Lehmann's bounds on two ¹A₁′ levels of two electrons on three charges 2/3 (equilateral triangle, R = 2 bohr)

Two electrons move in the continuum around fixed point charges: X(1), X(2) and X(3) form an equilateral triangle of side R, where R = 2. In atomic units Ĥ = h₁ + h₂ + 1/r₁₂, with h = −∇²/2 − (2/3)/r_X(1) − (2/3)/r_X(2) − (2/3)/r_X(3). Energies omit the Coulomb energy among the centres, 3·(4/9)/2 ≈ 0.667. The point group is D3h, with X(1) at (1.15, 0, 0), X(2) at (−0.58, 1.00, 0) and X(3) at (−0.58, −1.00, 0). In the sector ¹A₁′ (totally symmetric), the levels are E₀ ≤ E₁ ≤ …, with each multiplet counted once. Enclose the lowest few together.

Energy bounds are rounded outwards (lower ones and ρ down, upper ones up), and certified gaps are rounded up. The height above E₀ and its percentage come from the printed bounds.

The states of h below −0.095 are counted by the eigenvalues above 1 of its Birman–Schwinger kernel. Expanding that in 1518 Sturmians, with a bound on the rest, shows that eigenvalue number 31 is at most 0.935, so there are only 30: 7×a₁′ + 6×e′ + 4×a₂″ + 3×e″ + a₂′. Gaussian orbitals |i⟩ approximate those, and 2×e′ + e″ + 2×a₁′ + a₂″ more allow for correlation. Bounds on their residuals prove h ≥ Σ eᵢ|i⟩⟨i| − 0.095(1 − P), where P projects on all 39. These are the main ones used below, with their radius about the centre of charge and their e:

orbital | √⟨r²⟩ | e
1a₁′ | 1.71 | −0.9690
2a₁′ | 4.74 | −0.3386
3a₁′ | 5.8 | −0.2162
4a₁′ | 9.4 | −0.1703
5a₁′ | 9.4 | −0.1267
6a₁′ | 11 | −0.1226
7a₁′ | 16 | −0.1021

Without repulsion a configuration has its bare energy, the sum of its e. A state with an electron outside P is only known to lie above −0.9690 − 0.095 = −1.0640, a ceiling on every bound from these orbitals. Bazley's projection restores part of the repulsion: by Cauchy–Schwarz, 1/r₁₂ is at least the operator that is (Q r₁₂ Q)⁻¹ on a set Q of configurations and 0 elsewhere, so that replacement lowers every level.

Alone in Q, a configuration is lifted by 1/⟨r₁₂⟩, which is less than its true ⟨1/r₁₂⟩, while the others stay at their bare energies. The lowest few are:

sector | configuration | bare | ⟨r₁₂⟩ | bare + 1/⟨r₁₂⟩ | ⟨1/r₁₂⟩
¹A₁′ | (1a₁′)² | −0.9690 − 0.9690 = −1.9380 | 2.205 | −1.48 | 0.590
¹A₁′ | 1a₁′ 2a₁′ | −0.9690 − 0.3386 = −1.3076 | 4.645 | −1.09 | 0.297
¹A₁′ | 1a₁′ 3a₁′ | −0.9690 − 0.2162 = −1.1852 | 5.635 | −1.01 | 0.214
¹A₁′ | 1a₁′ 4a₁′ | −0.9690 − 0.1703 = −1.1393 | 8.936 | −1.03 | 0.154
¹A₁′ | 1a₁′ 5a₁′ | −0.9690 − 0.1267 = −1.0957 | 8.991 | −0.98 | 0.128
¹A₁′ | 1a₁′ 6a₁′ | −0.9690 − 0.1226 = −1.0916 | 10.83 | −1.00 | 0.122
¹A₁′ | 1a₁′ 7a₁′ | −0.9690 − 0.1021 = −1.0711 | 14.77 | −1.00 | 0.0946

That projection supplies a ρ ≤ Eₙ. Take the lowest n Ritz functions ψ of K correlated Gaussians, with upper bounds λ and residuals r = (Ĥ − λ)ψ. If their matrix of (Ĥ − x)(Ĥ − ρ) has k negative eigenvalues, then at least k levels lie between x and ρ, so Eₙ₋ₖ > x. That is Lehmann's bound. Even with half its kinetic energy, h is certified to stay above −1.29. So with T the electrons' kinetic energy and any s > 0, Ĥ + c ≥ (T + s)/2 for c = 2.58 + s/2. Dividing the product by Ĥ + c gives a weighted bound, in which (ρ + c)μ takes the place of ‖r‖² when x is near λ, for a certified μ ≥ 2⟨r|(T + s)⁻¹|r⟩. For comparison, "one by one" estimates the gap from applying that to single functions from the top down, each taking as its ρ the better of the result for the level above and Bazley's bound on it.

¹A₁′ has 9·10/2 (a₁′⊗a₁′) + 8·9/2 (e′⊗e′) + 5·6/2 (a₂″⊗a₂″) + 4·5/2 (e″⊗e″) + 1·2/2 (a₂′⊗a₂′) = 107 configurations. With Q made from the lowest orbitals:

orbitals | size of Q | E₀ ≥ | E₁ ≥ | E₂ ≥
1 | 1 | −1.4845 | −1.3076 | −1.1852
3 | 2 | −1.4751 | −1.3076 | −1.1852
4 | 3 | −1.4733 | −1.3076 | −1.1852
5 | 5 | −1.4676 | −1.1852 | −1.1393
9 | 10 | −1.4656 | −1.1852 | −1.1393
13 | 16 | −1.4650 | −1.1393 | −1.0957
18 | 30 | −1.4634 | −1.0916 | −1.0832
30 | 66 | −1.4620 | −1.0829 | ceiling
36 | 85 | −1.4555 | −1.0815 | ceiling
39 | 107 | −1.4442 | −1.0793 | ceiling

Take n = 2, ρ = −1.064, s = 0.5 and c = 2.83. In brackets is each Ritz value's gap to its weighted lower bound, with both rounded outwards:

K | λ₀ | λ₁ | seconds
4 | −1.413 (1.303) | −1.065 (0.535) | 0.4
8 | −1.427 (0.283) | −1.0737 (0.3849) | 0.8
16 | −1.4300 (0.0054) | −1.0756 (0.1473) | 1.9
32 | −1.43043 (0.00077) | −1.0761 (0.0176) | 5.1
64 | −1.430486 (0.000070) | −1.0761 (0.0018) | 15
128 | −1.4304911 (0.0000077) | −1.07619 (0.00019) | 56

At K = 128, the certified gaps compare with the estimates from the matrix's diagonal alone:

level | ‖r‖²/(ρ − λ) | unweighted gap | μ(ρ + c)/(ρ − λ) | weighted gap | one by one
E₀ | 0.00362/0.3664911 ≈ 0.0099 | 0.011 | 1.58×10⁻⁶·1.766/0.3664911 ≈ 7.6×10⁻⁶ | 0.0000077 | 7.8×10⁻⁶
E₁ | 0.00300/0.01219 ≈ 0.25 | 0.25 | 1.26×10⁻⁶·1.766/0.01219 ≈ 0.00018 | 0.00019 | 0.00018

level | leading configurations (uncertified) | best enclosure | height above E₀
E₀ | (1a₁′)² 91%, 1a₁′ 2a₁′ 5% | [−1.4304988, −1.4304911] | —
E₁ | 1a₁′ 2a₁′ 57%, 1a₁′ 4a₁′ 39% | [−1.07638, −1.07619] | [0.3541111, 0.3543088] (±0.028%)